Lowest level of a quantum-well structure with 250 meV barriers

In this cross-section the outer rectangles reach to infinity. The inner columns are 6, 8 and 6 nm wide, and the inner rows, from the top, 5, 4 and 3 nm high.

  1    2    3   [4]   5
 [6]  [7]   8   [9]  10
 11  [12] [13] [14]  15
 16  [17] [18] [19] [20]
 21   22   23   24   25

Brackets mark the well material, with V = 0 and effective mass m = 0.045. Elsewhere V = 250 meV and m = 0.08. Bound the lowest level E of −∇·c∇ + V in the plane, where c = (38.1/m) meV·nm², and its binding energy below the continuum of the quantum wells. Where is the coarse lower bound's slack?

Bounds, including those on the binding energy, are rounded outwards (lower ones down, upper ones up). Gaps and binding energies come from the printed bounds.

In meV and nm, c = 846.7 in the well and 476.3 outside. Motion along any one column or row costs at least that line's one-dimensional lowest level ε.

line | well widths | ε ≥
column 1, 6, 11, 16, 21 | 5 nm | 86.6
column 2, 7, 12, 17, 22 | 12 nm | 29.3
column 3, 8, 13, 18, 23 | 7 nm | 59.6
column 4, 9, 14, 19, 24 | unbounded | 0
column 5, 10, 15, 20, 25 | 3 nm | 136
row 1, 2, 3, 4, 5 | 6 nm | 71.3
row 6, 7, 8, 9, 10 | unbounded and 6 nm | 0
row 11, 12, 13, 14, 15 | 20 nm | 13.4
row 16, 17, 18, 19, 20 | unbounded | 0
row 21, 22, 23, 24, 25 | no well | 250

The outermost lines put the continuum's edge between 71.323 and 71.324. With ε as the potential along the other axis, and the smaller c throughout, the adiabatic bound is E ≥ 36.9 by columns and 23.3 by rows. Hard walls around a 20×7 nm rectangle give E ≤ 846.7×449π²/19600 ≤ 191.5, too high to show binding.

Hersch's method gives each shared border its own number p, and adds p∫ψ² over that border to the energy on one side and −p∫ψ² on the other, which changes nothing in total. Each rectangle then separates into intervals with these Robin coefficients at their ends (c∂ψ/∂n + pψ = 0), and E is at least the lowest rectangle's level. The table gives each interval's two coefficients and its ground state, with rounded constants and coordinates measured within the rectangle, and adds up the exact levels, each rounded down.

rectangle | x ends: ground state | y ends: ground state | level ≥
1 | (open, −50): exp(0.105x) | (−298, open): exp(−0.626y) | 250 − 5.3 − 186.5 = 58.2
2 | (50, 278): sin(0.257(6−x) + 0.42) | (−326, open): exp(−0.685y) | 250 + 31.5 − 223.2 = 58.3
3 | (−278, −298): cosh(0.627x − 1.7) | (−46, open): exp(−0.0966y) | 250 − 187.4 − 4.5 = 58.1
4 | (298, 296): cos(0.292x − 0.88) | (−108, open): exp(−0.128y) | 72.2 − 13.8 = 58.4
5 | (−296, open): exp(−0.622x) | (−58, open): exp(−0.122y) | 250 − 184.0 − 7.1 = 58.9
6 | (open, −122): exp(0.144x) | (184, 298): cos(0.299y − 0.63) | −17.6 + 75.6 = 58.0
7 | (122, 162): cos(0.218x − 0.58) | (−64, 326): sin(0.146(5−y) + 0.36) | 40.1 + 18.0 = 58.1
8 | (−162, −166): cosh(0.379x − 1.5) | (−240, 46): cosh(0.508(5−y) + 0.19) | 250 − 68.6 − 123.1 = 58.3
9 | (166, 310): cos(0.264x − 0.64) | (−68, 108): sinh(0.0272(5−y) + 0.22) | 59.0 − 0.7 = 58.3
10 | (−310, open): exp(−0.651x) | (10, 58): cos(0.158y − 0.13) | 250 − 201.8 + 11.8 = 60.0
11 | (open, −230): exp(0.483x) | (16, −184): cosh(0.412y + 0.082) | 250 − 111.1 − 80.7 = 58.2
12 | (230, 2): sin(0.171x + 0.56) | (78, 64): cos(0.199y − 0.43) | 24.6 + 33.5 = 58.1
13 | (−2, 0): cosh(0.0172(8−x)) | (52, 240): cos(0.263y − 0.23) | −0.3 + 58.5 = 58.2
14 | (0, 274): cos(0.178x) | (64, 68): cos(0.192y − 0.37) | 26.8 + 31.3 = 58.1
15 | (−274, open): exp(−0.575x) | (−96, −10): cosh(0.267(4−y) − 0.079) | 250 − 157.7 − 33.9 = 58.4
16 | (open, −332): exp(0.697x) | (216, −16): sin(0.294y + 0.58) | 250 − 231.5 + 41.1 = 59.6
17 | (332, −34): sin(0.157x + 0.38) | (310, −78): sin(0.212y + 0.52) | 20.7 + 38.0 = 58.7
18 | (34, 36): cos(0.0989x − 0.39) | (306, −52): cos(0.244y − 0.98) | 8.2 + 50.2 = 58.4
19 | (−36, 204): sin(0.127(6−x) + 0.49) | (306, −64): sin(0.229y + 0.56) | 13.6 + 44.4 = 58.0
20 | (−204, open): exp(−0.241x) | (286, 96): cos(0.356y − 0.76) | −49.2 + 107.2 = 58.0
21 | (open, −210): exp(0.441x) | (open, −216): exp(0.454y) | 250 − 92.6 − 98.0 = 59.4
22 | (210, −24): sin(0.153x + 0.33) | (open, −310): exp(0.651y) | 250 + 11.1 − 201.8 = 59.3
23 | (24, 24): cos(0.109x − 0.43) | (open, −306): exp(0.643y) | 250 + 5.6 − 196.7 = 58.9
24 | (−24, 94): sin(0.106(6−x) + 0.49) | (open, −306): exp(0.643y) | 250 + 5.3 − 196.7 = 58.6
25 | (−94, open): exp(−0.197x) | (open, −286): exp(0.601y) | 250 − 18.6 − 171.8 = 59.6

Hence E ≥ 58.0, set by rectangles 6, 19 and 20. Subdividing tightens this. Each row below uses the optimal p on its grid for the lower bound, and Rayleigh–Ritz with piecewise biquadratic functions for the upper one. Those end in exponential tails.

parts per inner side | per open side | numbers p | lower | upper | gap/binding | time
1 | 1 | 40 | 58.36 | 64.09 | 51% | 10 ms
2 | 2 | 180 | 59.39 | 60.57 | 11% | 30 ms
4 | 4 | 760 | 59.91 | 60.15 | 2.1% | 90 ms
8 | 8 | 3120 | 60.067 | 60.126 | 0.53% | 0.6 s
16 | 17 | 13284 | 60.108 | 60.123 | 0.13% | 3.1 s

It binds by 11.200 to 11.216 meV (the table divides by the first), where the adiabatic bound allows 34.5 and the certificate 13.4.

With undivided rectangles, the best p makes all 25 levels equal, and their Lagrange multipliers act as probabilities. On the best trial state the 25 inequalities have a total slack of 60.123 − 58.36 ≈ 1.8. The shares, uncertified, are:

rectangle | multiplier | trial probability | slack
13 | 21.4% | 21.5% | 6.0%
18 | 12.5% | 12.8% | 0.5%
14 | 11.2% | 12.1% | 4.6%
12 | 11.8% | 11.3% | 9.2%
9 | 8.2% | 8.0% | 7.5%
7 | 7.8% | 6.9% | 12.2%
19 | 5.2% | 5.9% | 0.3%
17 | 5.0% | 5.2% | 0.7%
4 | 3.6% | 3.7% | 0.3%
8 | 3.0% | 3.5% | 34.2%
6 | 3.7% | 2.4% | 5.0%
23 | 1.5% | 1.6% | <0.1%
11 | 0.8% | 0.8% | 10.5%
24 | 0.6% | 0.7% | <0.1%
15 | 0.5% | 0.6% | 3.3%
20 | 0.7% | 0.6% | 1.9%
22 | 0.6% | 0.6% | 0.1%
3 | 0.3% | 0.3% | 2.0%
2 | 0.3% | 0.3% | 0.6%
the other six together | 1.3% | 1.2% | 1.1%